Rydberg blockade on a 20-site fragment of the body-centred cubic lattice, at detuning Δ = 6

Among 20 atoms, the blockaded pairs are 1–3, 1–4, 1–5, 2–4, 2–5, 2–6, 3–7, 3–8, 3–9, 3–10, 4–8, 4–10, 4–11, 5–10, 5–11, 5–13, 6–11, 6–12, 6–13, 6–14, 7–15, 8–15, 8–16, 9–15, 10–15, 10–16, 10–17, 11–16, 11–17, 11–18, 12–18, 13–17, 13–18, 14–18, 15–19, 16–19, 16–20, 17–19, 17–20, 18–20. No such pair may be doubly excited. In units of half the Rabi frequency, H = −Σ σˣᵢ − Δk on the allowed configurations, where k counts excited atoms and Δ = 6. Bound the lowest energy E₀.

Bounds, including those on Hψ/ψ, ⟨k⟩ and the cliques' levels, are rounded outwards (lower ones down, upper ones up) unless marked ≈. Widths come from the printed bounds.

Keeping the blockade only inside the cliques {1,4}, {2,6}, {3,8}, {5,13}, {7}, {9,15}, {10,17}, {11,16}, {12}, {14,18}, {19}, {20} enlarges the space, which can only lower the energy. Each clique is then a superatom whose drive grows as √size, with lowest level −(6 + √(36 + 4×2))/2 > −6.317 and −(6 + √(36 + 4×1))/2 > −6.163, so E₀ ≥ −8×6.317 − 4×6.163 = −75.188.

Off-diagonal elements are ≤ 0, so E₀ ≥ min Hψ/ψ for any ψ > 0 (Barta). The N(k) configurations with k excitations leave at most F(k) atoms free to be excited. Take ψ = 3.7ᵏ. Then Hψ/ψ (last column) is lowest for an excited set that leaves the most free:
k | N | such a set | its free atoms | F | −k/3.7 − 6k − 3.7F ≥
0 | 1 | {} | {1…20} | 20 | −74
1 | 20 | {7} | {1,2,4,5,6,8…14,16…20} | 17 | −69.18
2 | 150 | {7,9} | {1,2,4,5,6,8,10…14,16…20} | 16 | −71.75
3 | 558 | {1,7,9} | {2,6,8,10…14,16…20} | 13 | −66.92
4 | 1169 | {7,9,12,14} | {1,2,4,5,8,10,11,13,16,17,19,20} | 12 | −69.49
5 | 1518 | {1,2,7,8,9} | {10…14,17,18,19,20} | 9 | −64.66
6 | 1356 | {1,2,7,9,12,14} | {8,10,11,13,16,17,19,20} | 8 | −67.23
7 | 924 | {1,2,7,8,9,10,19} | {11,12,13,14,18,20} | 6 | −66.1
8 | 511 | {1,2,7…12} | {13,14,19,20} | 4 | −64.97
9 | 220 | {1,2,7…13} | {14,19,20} | 3 | −67.54
10 | 66 | {1,2,7…14} | {19,20} | 2 | −70.11
11 | 12 | {1,2,7…14,19} | {20} | 1 | −72.68
12 | 1 | {1,2,7…14,19,20} | {} | 0 | −75.25
So this ψ gives E₀ ≥ −75.25. From above, ψ = 6.2ᵏ weights the rows by N×38.44ᵏ, mostly k = 10 (3.3%), k = 11 (22.9%) and k = 12 (73.5%). The unrounded weights give ⟨k⟩ ≥ 11.695, so E₀ ≤ −(6 + 2/6.2)⟨k⟩ ≤ −73.94.

Now let ψ be any function of k. Barta gives E₀ ≥ −73.95 if every ratio r(k) = ψ(k+1)/ψ(k) has F(k)r(k) ≤ 73.95 − 6k − k/r(k−1). Rounding each down:
  r(0) = 73.95/20 → 3.697
  r(1) = (73.95 − 6 − 1/3.697)/17 → 3.981
  r(2) = (73.95 − 12 − 2/3.981)/16 → 3.84
  r(3) = (73.95 − 18 − 3/3.84)/13 → 4.243
  r(4) = (73.95 − 24 − 4/4.243)/12 → 4.083
  r(5) = (73.95 − 30 − 5/4.083)/9 → 4.747
  r(6) = (73.95 − 36 − 6/4.747)/8 → 4.585
  r(7) = (73.95 − 42 − 7/4.585)/6 → 5.07
  r(8) = (73.95 − 48 − 8/5.07)/4 → 6.093
  r(9) = (73.95 − 54 − 9/6.093)/3 → 6.157
  r(10) = (73.95 − 60 − 10/6.157)/2 → 6.162
  r(11) = (73.95 − 66 − 11/6.162)/1 → 6.164
and finally 73.95 − 72 − 12/6.164 ≈ 0.0032 ≥ 0. This is a tridiagonal eigenproblem with squared off-diagonals (k+1)F(k) = 20, 34, 48, 52, 60, 54, 56, 48, 36, 30, 22, 12. Rayleigh's upper bound replaces F(k) by its mean (k+1)N(k+1)/N(k), giving 20, 2²×150/20 ≈ 30.0, 3²×558/150 ≈ 33.5, 4²×1169/558 ≈ 33.5, 5²×1518/1169 ≈ 32.5, 6²×1356/1518 ≈ 32.2, 7²×924/1356 ≈ 33.4, 8²×511/924 ≈ 35.4, 9²×220/511 ≈ 34.9, 10²×66/220 ≈ 30.0, 11²×12/66 ≈ 22.0, 12²×1/12 ≈ 12.0.

Or each excited atom brings its own factor:
atoms | neighbours | factor | true occupation ≈
7, 9, 12, 14 | 7: {3,15} | 5.96 | 0.97
1, 2, 19, 20 | 1: {3,4,5} | 5.96 | 0.97
8, 13 | 8: {3,4,15,16} | 5.96 | 0.97
3, 6, 15, 18 | 3: {1,7,8,9,10} | 0.31 | <0.0001
4, 5, 16, 17 | 4: {1,2,8,10,11} | 0.31 | <0.0001
10, 11 | 10: {3,4,5,15,16,17} | 5.96 | 0.97
Of the 6506 configurations, none is worse than the first of these three:
  {1,2,7…14,19,20} excited, none free: −72 − 12/5.96 ≥ −74.014
  none excited, all free: −12×5.96 − 8×0.31 ≥ −74.000
  {3,4,5,6,15,16,17,18} excited, none free: −48 − 8/0.31 ≥ −73.807
So E₀ ≥ −74.014, against −75.25 with one factor.

Barta's and Rayleigh's bounds, each optimized separately, with parameters counted after symmetry and widths relative to the 1.947331 that driving provably gains below −72:
  ψ(k), from the two tridiagonal eigenvalues (12 parameters): [−73.94739, −73.94717], 0.011%
  a factor per excited atom (6 parameters, 0.1 s): [−74.0126, −73.9473], 3.4%
  × a function of k (17 parameters, 0.1 s): [−73.947341, −73.947331], <0.001%
  × a factor per free atom (23 parameters, 0.3 s): [−73.947339, −73.947331], <0.001%
  × second-neighbour pair factors (42 parameters, 0.5 s): [−73.947339, −73.947331], <0.001%
  eigenvector (all 6506 configurations): [−73.947332, −73.947331]

With 42 parameters, the ψ found by minimizing ⟨H⟩ has min Hψ/ψ ≈ −166.80, while Barta's best ψ has ⟨H⟩ ≈ −73.947331.

Eigenvectors also give E₀ ≥ −71.0274 at Δ = 5.75 and −76.8733 at 6.25. By concavity in Δ, the ground state's ⟨k⟩ lies between 4(73.947331 − 71.0274) = 11.679724 and 4(76.8733 − 73.947331) = 11.703876. So a measurement finds the one maximum independent set with probability ≥ ⟨k⟩ − 11 ≥ 0.679724 (numerically 0.73).